Stretching zero-point energy of fluoro(methyl)germane

Consider the 7 bonds of fluoro(methyl)germane (SMILES [CH3][GeH2][F]), leaving out all other motion: 1 is Ge–F (1.756 Å, a = 1.75 Å⁻¹); 2 is C–Ge (1.952 Å, a = 1.49 Å⁻¹); 3 and 4 are Ge–H (1.543 Å, a = 1.45 Å⁻¹); 5 and 6 are C–H (1.100 Å, a = 1.93 Å⁻¹); 7 is C–H (1.101 Å, a = 1.93 Å⁻¹). With Δrᵢ a bond's extension and aᵢ its Morse parameter, let xᵢ = aᵢΔrᵢ ∈ ℝ, pᵢ = −i∂/∂xᵢ and yᵢ = 1 − exp(−xᵢ). Wilson's kinetic matrix and B3LYP/def2-SVP force constants, rounded and without couplings under 0.4%, give symmetric matrices g and f. In cm⁻¹, H = p·gp + y·fy, with

p·gp = 3.42p₁² + 3.63p₂² + 35.6(p₃² + p₄²) + 67.5(p₅² + p₆² + p₇²) − 0.35(p₁p₂ + p₃p₄) − 0.32(p₁p₃ + p₁p₄) − 0.38(p₂p₃ + p₂p₄) − 2.8(p₂p₅ + p₂p₆ + p₂p₇) − 3.4(p₅p₆ + p₅p₇ + p₆p₇),
y·fy = 36100y₁² + 30700y₂² + 32000(y₃² + y₄²) + 36300(y₅² + y₆²) + 35900y₇² + 1600y₁y₂ + 1200(y₁y₃ + y₁y₄) + 450(y₂y₃ + y₂y₄) + 280(y₂y₅ + y₂y₆) + 330y₂y₇.

Bound its lowest eigenvalue E. All claims are about this model, not about experiment.

Bounds, including any figure marked "at least", are rounded outwards (lower ones down, upper ones up); within lower bounds, ε and d·η/2 are rounded up, and the bonds' energies down. The percentages below come from the printed numbers.

Uncoupled, each bond would be a Morse oscillator with energy √(gᵢᵢfᵢᵢ) − gᵢᵢ/4, in all 350.517 + 332.920 + 2·1058.433 + 2·1548.452 + 1539.804 = 7437.011. Since |2gᵢⱼpᵢpⱼ| ≤ ε(gᵢᵢpᵢ² + gⱼⱼpⱼ²) for ε = |gᵢⱼ|/√(gᵢᵢgⱼⱼ), and likewise for f, paying for the cross terms leaves the shares (0.92, 0.646, 0.963, 0.963, 0.858, 0.858, 0.858) of the gᵢᵢ and (0.939, 0.944, 0.974, 0.974, 0.995, 0.995, 0.995) of the fᵢᵢ. So E ≥ 325.79 + 260.1 + 2·1025.12 + 2·1431.82 + 1423.83 = 6923.6, and with one quantum in bond 2 the next level is at least 7440.29.

Completing a square with any vector field F(x) gives p·gp ≥ div F − F·g⁻¹F. Take F = N(y − η) for a matrix N with diagonal d, so that div F = Σdᵢ(1 − yᵢ), and put η = f⁻¹d/2. What remains is a quadratic form, and

E ≥ tr N − d·η/2 whenever f − Nᵀg⁻¹N ⪰ 0.

For N = diag(345.7, 230.9, 1060.6, 1060.6, 1485.3, 1485.3, 1477.1) that matrix has the pivots 1050, 15500, 377, 291, 2950, 2210, 9.59, and E ≥ 7145.5 − 64.11. The choice N = √(gf) makes the matrix vanish. Its trace is half the sum of the harmonic frequencies 656.4, 703.8, 2129.0, 2139.9, 3045.7, 3158.7, 3169.8, which before their rounding is at least 7501.716. It has d = (350.94, 330.33, 1067.28, 1067.28, 1564.85, 1564.85, 1556.20) and η = (0.00421, 0.00471, 0.0166, 0.0166, 0.0215, 0.0215, 0.0217), whose unrounded values give d·η/2 ≤ 69.744.

From above, take the product of exp(−bᵢ(1 − mᵢ)xᵢ + bᵢyᵢ), with b = (102.7, 91.96, 29.98, 29.98, 23.19, 23.19, 23.06) and means ⟨y⟩ = m = (0.00421, 0.00477, 0.0166, 0.0166, 0.0215, 0.0215, 0.0217). Its energy is 3683.62 (kinetic) + 3683.99 (variances) + 69.80 (m·fm). Ritz's method multiplies it by polynomials in y. Each distance below is to the best opposite bound, 7431.979 or 7431.990, relative to the anharmonic correction 69.744.

method | bound | distance | time
N diagonal | ≥ 7081.39 | 503% | 40 ms
N on bonds that meet (31 entries) | ≥ 7431.50 | 0.70% | 60 ms
N full (49 entries) | ≥ 7431.972 | 0.026% | 20 ms
degree 0 (1 function) | ≤ 7437.5 | 7.9% | 50 ms
degree 2 (36 functions) | ≤ 7432.10 | 0.17% | 50 ms
degree 4 (330 functions) | ≤ 7431.991 | 0.017% | 70 ms
degree 6 (1716 functions) | ≤ 7431.990 | 0.016% | 100 ms

Temple's inequality, with the variance 0.08388 at degree 6 and the next level's bound 7440.29, gives E ≥ 7431.979. That beats the full N. So 7431.979 ≤ E ≤ 7431.990 for fluoro(methyl)germane, and the uncoupled value is too high by at least 5.0.

Forcing some entries of N to zero, and maximizing its trace again, shows what the 5 kinds of pair with the largest |NᵢⱼNⱼᵢ| are worth; the loss is the fall in the lower bound. Couplings are relative to the geometric mean of the diagonal, and the correlation of the y's is the Ritz state's.

pairs | bonds | in g | in f | correlation | loss
(2,5) (2,6) | C–Ge, C–H | −0.089 | 0.004 | −0.037 | 89
(2,7) | C–Ge, C–H | −0.089 | 0.005 | −0.037 | 61
(5,6) | C–H, C–H | −0.025 | 0 | −0.013 | 39
(5,7) (6,7) | C–H, C–H | −0.025 | 0 | −0.013 | 55
(1,3) (1,4) | Ge–F, Ge–H | −0.015 | 0.018 | −0.014 | 2.1

For other masses, recalculate the full N, and the Ritz value at degree 6 with b and m adapted to the new g. A deuteron on bond 3 makes g₃₃ = 18.03 and 7128.494 ≤ E ≤ 7128.513. A deuteron on bond 5 makes g₅₅ = 36.37 and 7022.198 ≤ E ≤ 7022.220. A deuteron on bond 7 makes g₇₇ = 36.37 and 7024.494 ≤ E ≤ 7024.516. In this model deuterium therefore prefers bond 5 (C–H), by at least 2.2 cm⁻¹.

Gaps and ratios use the printed bounds unless stated. Intermediate decimals and uncertified values are each rounded from full precision. The final lower bound is from Temple's inequality.